Three protons and four neutrons in the 0f7/2 shell with a delta force: bounds on the lowest I = 17/2, T = 1/2 level

Three protons and four neutrons occupy one j = 7/2 orbit, a finite basis of 16 states, as in the simplest model of ⁴⁷V on a ⁴⁰Ca core. In MeV,
H = −2 n₀ − 1.05 n₁ − 0.48 n₂ − 0.49 n₃ − 0.23 n₄ − 0.47 n₅ − 0.12 n₆ − 0.82 n₇,
where n_J counts the pairs of angular momentum J = 0, …, 7 (isospin 1 for even J, 0 for odd). The pair energies are those of an attractive contact force, scaled and rounded. Bound E, the lowest of the 14 levels with total spin I = 17/2 and isospin T = 1/2.

Bounds are rounded outwards (lower ones down, upper ones up), and the certificate's collected terms down. Gaps and percentages come from the printed numbers.

⟨H⟩ depends only on the mean n_J ≥ 0, so minimizing it under any conditions that every state obeys bounds E from below. There are 7·6/2 = 21 pairs, so E ≥ 21·(−2) = −42. Written as a sum over pairs, T² fixes Y = n₀ + n₂ + n₄ + n₆ at T(T + 1)/2 + 3·7·5/8 = 27/2. Likewise I² fixes X = 2 n₁ + 6 n₂ + 12 n₃ + 20 n₄ + 30 n₅ + 42 n₆ + 56 n₇ at I(I + 1) + 7·5·j(j + 1) = 323/4 + 2205/4 = 632. These sum rules give −23.67, at n₀ = 355/42, n₆ = 106/21 and n₇ = 15/2.

The square of the rank-k multipole operator (k = 2, …, 7) can't be negative. Recoupled into pairs, it is G_k = 7 + 2 Σ R_k(J) n_J ≥ 0, with R_k(J) = −8(−1)^J{7/2 7/2 J; 7/2 7/2 k} (a 6j symbol). The isovector one (k ≥ 1) is G′_k = 21 + 2 (Σ_(J even) − 3 Σ_(J odd)) R_k(J) n_J ≥ 0. The SO(5) quasi-spin Casimir gives n₀ = [(7 − v)(15 − v)/4 + t(t + 1) − 3/4]/8 at seniority v and reduced isospin t. State counting allows (v, t) = (3, 1/2), (5, 3/2), (5, 1/2) and (7, 1/2), with n₀ = 3/2, 1, 5/8 and 0, so n₀ ≤ 3/2.

Of these 14 inequalities the minimum violates six. Each step imposes the violated one that raises the bound most. Only the closest runners-up are named, and bounds come from the unrounded minima.
1. Imposing n₀ ≤ 3/2 gives E ≥ −13.51, at n₀ = 3/2, n₂ = 73/9, n₆ = 35/9 and n₇ = 15/2. In its place, G₇ (which was −9.9) would give −18.40, G₅ (which was −11) would give −18.79 and G′₁ (which was −28) would give −19.27.
2. G′₁ = 21 − (126 n₀ − 354 n₁ + 102 n₂ − 234 n₃ + 46 n₄ − 18 n₅ − 42 n₆ + 294 n₇)/63 is −27.5 there. Imposing G′₁ ≥ 0 gives E ≥ −12.89, at n₀ = 3/2, n₁ ≈ 2.01, n₂ ≈ 5.10, n₆ ≈ 6.90 and n₇ ≈ 5.49. In its place, G₇ (which was −3.6) would give −13.14.
3. G₃ = 7 − (462 n₀ + 286 n₁ + 22 n₂ − 186 n₃ − 202 n₄ + 6 n₅ + 238 n₆ − 98 n₇)/231 is −3.75 there. Imposing G₃ ≥ 0 gives E ≥ −12.58, at n₀ = 3/2, n₁ ≈ 2.01, n₂ ≈ 3.38, n₄ ≈ 2.81, n₆ ≈ 5.81 and n₇ ≈ 5.49. In its place, G′₂ (which was −0.97) would give −12.83.
4. G′₂ = 21 + (210 n₀ − 510 n₁ + 98 n₂ − 30 n₃ − 70 n₄ + 330 n₅ − 70 n₆ − 294 n₇)/105 is −3.7 there. Imposing G′₂ ≥ 0 gives E ≥ −12.36, at n₀ = 3/2, n₁ ≈ 1.76, n₂ ≈ 3.46, n₄ ≈ 2.68, n₅ ≈ 0.518, n₆ ≈ 5.86 and n₇ ≈ 5.22.
Now all 14 hold. For a certificate, subtract the conditions with rounded multipliers, collect terms, and give all 21 pairs the lowest coefficient:
H ≥ H − 1.247 (3/2 − n₀) − 0.07041 G′₁ − 0.1265 G₃ − 0.06006 G′₂ − 0.5412 (Y − 27/2) − 0.01149 (X − 632)
≥ 9.0720 − 1.0205 n₀ − 1.0203 n₁ − 1.0202 n₂ − 0.9741 n₃ − 1.0202 n₄ − 1.0203 n₅ − 1.0204 n₆ − 1.0204 n₇
≥ 9.0720 − 21·1.0205 ≥ −12.36.
Leaving out one group at a time, the linear program falls to −13.59 without seniority, to −13.09 without the G′_k and to −12.83 without the odd-rank G_k, and can spare the even-rank G_k.

Trial states in this sector bound E from above. One of greatest G₂, with n_J ≈ 0.86, 0.77, 3.10, 1.24, 3.41, 1.37, 6.13, 4.11, gives E ≤ −10.15. The best I = 17/2, T = 1/2 vector in 73 determinants (20 ms), with n_J ≈ 1.43, 0.66, 2.22, 1.15, 3.40, 2.07, 6.44, 3.62, gives E ≤ −10.68. The best vector's excess of 1.68 MeV over −12.36 comes from the certificate's terms (multiplier times value in the unrounded state), led by 0.06006·12.2 for G′₂ (44%), 0.07041·8.00 for G′₁ (34%), 0.1265·1.86 for G₃ (14%), 1.247·0.0666 for (3/2 − n₀) (5%) and 0.0464·1.15 for n₃ (3%).

For O of the form a†a†a† (T1) or a†a†a (T2), the three-body terms of O†O + OO† ≥ 0 cancel, which leaves 37 matrix conditions on the n_J, of size ≤ 8. Step 4 violates 17, above all T2 at rank 1/2 and isospin 1/2. That one implies −86 n₀ − 102 n₁ + 2 n₂ + 169 n₃ + 113 n₄ − 25 n₅ − 65 n₆ + 44 n₇ ≥ 0, where step 4 has −163, and this cut alone gives −12.21. With all 37, a minimum (uncertified) has n_J ≈ 1.50, 1.17, 2.66, 0.64, 3.31, 1.24, 6.03, 4.45.
conditions | E ≥ | gap | time
sum rules | −23.67 | 722% | <1 ms
linear program | −12.36 | 93% | 1 ms
+ T1 | −11.93 | 69% | 20 ms
+ T2 | −11.54 | 48% | 40 ms
Gaps to the upper bound are shares of the 1.80 MeV of binding below −8.88, the mean energy of all T = 1/2 states. So −11.54 ≤ E ≤ −10.68 MeV, with the lower bound from the T2 row, whose own certificate isn't printed.

Adding ⟨H⟩ ≤ −10.68 and extremizing each n_J encloses its mean in the true lowest state.
J | linear program | + T1, T2
0 | 0.15 to 1.50 | 0.87 to 1.50
1 | 0.00 to 2.52 | 0.16 to 1.50
2 | 0.19 to 6.59 | 1.13 to 3.99
3 | 0.00 to 3.27 | 0.15 to 2.36
4 | 0.00 to 7.27 | 2.31 to 5.55
5 | 0.00 to 4.31 | 0.68 to 3.21
6 | 3.97 to 8.19 | 5.01 to 7.07
7 | 2.80 to 5.40 | 3.25 to 4.52
An average state of this isospin has n₀ = 27/56, so the lowest one has at least 1.8 times as many J = 0 pairs.